Casimir inequalities for a spin-½ Heisenberg strip with five sites, two triangles and two squares per cell

Each cell n ∈ ℤ has spins aₙ, bₙ, cₙ, dₙ and fₙ of length ½ (ħ = 1), and

H = Σₙ [2 (aₙ·bₙ + bₙ·cₙ + bₙ·dₙ + cₙ·fₙ + dₙ·fₙ + fₙ·aₙ₊₁) + aₙ·cₙ + aₙ·dₙ].

Bound the ground-state energy per cell, e, in exact rationals by adding angular momenta.

Bounds and percentage ranges are rounded outwards (lower ends down, upper ends up), but a fraction's decimal after ≈ is rounded to the nearest. The gap and percentages come from the printed bounds.

Averaged over n, let x = ⟨aₙ·bₙ⟩, y = ⟨aₙ·cₙ + aₙ·dₙ⟩/2, z = ⟨bₙ·cₙ + bₙ·dₙ⟩/2, u = ⟨cₙ·fₙ + dₙ·fₙ⟩/2 and v = ⟨fₙ·aₙ₊₁⟩, so that e = 2x + 2y + 4z + 4u + 2v. A block here is two groups of spins, with one coupling inside each and one between them. The pairs in a group of total length A add up to [A(A + 1) − Σs(s + 1)]/2, and groups of lengths A ≥ B have a scalar product in [−B(A + 1), AB]. A block's lowest level, averaged over its images under the lattice's symmetries, is a linear inequality on the means, and a linear program combines these.

Single bonds give x ≥ −3/4, y ≥ −3/4, z ≥ −3/4, u ≥ −3/4 and v ≥ −3/4, so e ≥ −3/2 − 3/2 − 3 − 3 − 3/2 = −21/2 = −10.5.

Blocks of three spins:
- (a₁ + b₁ + c₁)² ≥ 3/4 (spin ½ or more) puts its three pairs' sum at or above (3/4 − 3×3/4)/2, so x + y + z ≥ −3/4 (the last optimum had −9/4).
- b₁·(c₁ + d₁) ≥ −½×(1 + 1), so z ≥ −1/2 (was −3/4).
- f₁·(c₁ + d₁) ≥ −½×(1 + 1), so u ≥ −1/2 (was −3/4).
- f₁·(d₁ + a₂) ≥ −½×(1 + 1), so u + v ≥ −1 (was −3/2).
Then e = 2(x + y + z) + 2z + 2u + 2(u + v) ≥ −3/2 − 1 − 1 − 2 = −11/2 = −5.5. An optimal point is x = 1/4, y = −1/2, z = −1/2, u = −1/2, v = −1/2.

Blocks of four spins:
- f₁·(c₁ + d₁ + a₂) ≥ −½×(3/2 + 1), so 2u + v ≥ −5/4 (was −3/2).
Then e = 2(x + y + z) + 2z + 2(2u + v) ≥ −3/2 − 1 − 5/2 = −5. An optimal point is x = −1/4, y = 0, z = −1/2, u = −1/2, v = −1/4. Such blocks of five or six gain nothing in x, y, z, u and v alone.

Bring in the uncoupled p = ⟨cₙ·dₙ⟩, which must cancel in the end:
- With a₁ + c₁ + d₁ of length ½ or 3/2, 3 b₁·(a₁ + c₁ + d₁) + a₁·c₁ + a₁·d₁ + c₁·d₁ is at least −9/4 − 3/4 = −3 or −15/4 + 3/4 = −3, so 3x + 2y + 6z + p ≥ −3.
- c₁·(a₁ + b₁ + f₁) ≥ −½×(3/2 + 1), so y + z + u ≥ −5/4.
- a₂·(f₁ + c₂ + d₂) ≥ −½×(3/2 + 1), so 2y + v ≥ −5/4.
- c₁·d₁ ≤ ½×½, so p ≤ 1/4.
Then e = (2/7)(x + y + z) + (4/7)(3x + 2y + 6z + p) + (2/7)(y + z + u) + (1/7)(2y + v) + (13/7)(2u + v) − (4/7)p ≥ −3/14 − 12/7 − 5/14 − 5/28 − 65/28 − 1/7 = −69/14 ≈ −4.9286. An optimal point is x = 3/28, y = −11/28, z = −13/28, u = −11/28, v = −13/28, p = 1/4.

Bring in the uncoupled q = ⟨fₙ·bₙ₊₁⟩, r = ⟨bₙ·fₙ⟩ and t = ⟨aₙ·fₙ⟩, which must cancel in the end:
- With a₁ + b₁ + f₁ of length ½ or 3/2, (c₁ + d₁)·(a₁ + b₁ + f₁) + a₁·b₁ + a₁·f₁ + b₁·f₁ is at least −1 − 3/4 = −7/4 or −5/2 + 3/4 = −7/4, so x + 2y + 2z + 2u + r + t ≥ −7/4.
- With a₂ + b₂ of length 0 or 1, 2 (a₂ + b₂)·(f₁ + c₂ + d₂) + 5 a₂·b₂ is at least 0 − 15/4 = −15/4 or −5 + 5/4 = −15/4, so 5x + 4y + 4z + 2v + 2q ≥ −15/4.
- With f₁ + a₂ of length 0 or 1, −2 b₂·(f₁ + a₂) + f₁·a₂ is at least 0 − 3/4 = −3/4 or −1 + 1/4 = −3/4, so −2x + v − 2q ≥ −3/4.
- With a₁ + b₁ of length 0 or 1, −2 f₁·(a₁ + b₁) + a₁·b₁ is at least 0 − 3/4 = −3/4 or −1 + 1/4 = −3/4, so x − 2r − 2t ≥ −3/4.
Then e = (2/5)(x + 2y + 2z + 2u + r + t) + (2/15)(5x + 4y + 4z + 2v + 2q) + (1/3)(3x + 2y + 6z + p) + (2/15)(−2x + v − 2q) + (1/5)(x − 2r − 2t) + (2/3)z + (8/5)(2u + v) − (1/3)p ≥ −7/10 − 1/2 − 1 − 1/10 − 3/20 − 1/3 − 2 − 1/12 = −73/15 ≈ −4.8667. An optimal point is x = 7/60, y = −3/10, z = −1/2, u = −7/20, v = −11/20, p = 1/4, q = −1/60, r = 1/4, t = 11/60.

All two-group blocks of up to six among seven consecutive spins (ordered a₁, b₁, c₁, d₁, f₁, a₂, …), with 22 unknowns, give e ≥ −29/6 ≈ −4.8333 from 12 inequalities, a separate certificate that is not printed. The uncoupled p, q, r and t were picked with hindsight, by trying subsets of the means in this program's certificate.

From above, take products of blocks in which two groups at full length are coupled to their least total spin. The projection theorem gives the moments, and a bond between blocks has their product. Periods of 1 and 2 cells were searched.
- Single spins, repeated every cell: point a₁, c₁, d₁ up and b₁, f₁ down. Then x = −1/4, y = 1/4, z = −1/4, u = −1/4 and v = −1/4, so e ≤ −5/2 = −2.5.
- Pairs, repeated every two cells: couple a₁ with c₁ to a singlet, so that ⟨a₁·c₁⟩ = −3/4; likewise b₁ with d₁; likewise f₁ with a₂; likewise b₂ with c₂; likewise d₂ with f₂. Then x = 0, y = (−3/4 + 3×0)/4 = −3/16, z = (2×0 − 2×3/4)/4 = −3/8, u = (3×0 − 3/4)/4 = −3/16 and v = (−3/4 + 0)/2 = −3/8, so e ≤ −27/8 = −3.375.
- Up to five spins, repeated every two cells: couple c₁ + d₁ + a₂ (spin 3/2) with b₁ + f₁ (spin 1) to total spin ½, pointing down, so that, for example, ⟨b₁·c₁⟩ = −5/12, ⟨cᶻ₁⟩ = −5/18 and ⟨bᶻ₁⟩ = 1/6; likewise c₂ + d₂ + a₃ with b₂ + f₂, pointing up. Then x = 5/108, y = −25/324, z = −5/12, u = −5/12 and v = −5/12, so e ≤ −685/162 ≈ −4.2284.

Numerically, locally translation-invariant density matrices on 11 spins certify e ≥ −4.590 (0.9 s for the best cluster tried), and a matrix-product state of bond dimension 32 certifies e ≤ −4.567 (2 s). The gap between the rational bounds −29/6 (from all two-group blocks) and −685/162 is 0.605, about 13% of |e| ≈ 4.567. By the numerical bounds, the rational lower bound's own error is 40 to 45% of that gap.

The matrix-product state has x = 0.0372, y = −0.1524, z = −0.4854, u = −0.3822, v = −0.4334, p = 0.2500, q = 0.0065, r = 0.2076 and t = 0.1223 (uncertified). Its excess over −73/15 is the sum of each inequality's slack times its multiplier:

inequality | slack | multiplier | product
x + 2y + 2z + 2u + r + t ≥ −7/4 | 0.0771 | 2/5 | 0.0308
5x + 4y + 4z + 2v + 2q ≥ −15/4 | 0.5310 | 2/15 | 0.0708
3x + 2y + 6z + p ≥ −3 | 0.1444 | 1/3 | 0.0481
−2x + v − 2q ≥ −3/4 | 0.2292 | 2/15 | 0.0306
x − 2r − 2t ≥ −3/4 | 0.1274 | 1/5 | 0.0255
z ≥ −1/2 | 0.0146 | 2/3 | 0.0097
2u + v ≥ −5/4 | 0.0522 | 8/5 | 0.0835
p ≤ 1/4 | 0.0000 | 1/3 | 0.0000

These products, from the rounded means, add up to 0.2990.

With coupling J on the x, z, u and v bonds, e = Jx + 2y + 2Jz + 2Ju + Jv. Keep to coupled pairs. Other blocks then matter too:
- a₁·(c₁ + d₁) ≥ −½×(1 + 1), so y ≥ −1/2.
- b₁·(a₁ + c₁ + d₁) ≥ −½×(3/2 + 1), so x + 2z ≥ −5/4.

J | optimal x, y, z, u, v | e ≥
0 to 2/3 | 0, −1/2, −1/4, −1/2, −1/4 | −1 − (7/4)J
2/3 to 2 | 1/8, −3/8, −1/2, −3/8, −1/2 | −3/4 − (17/8)J
2 to 4 | −1/4, 0, −1/2, −1/2, −1/4 | −(5/2)J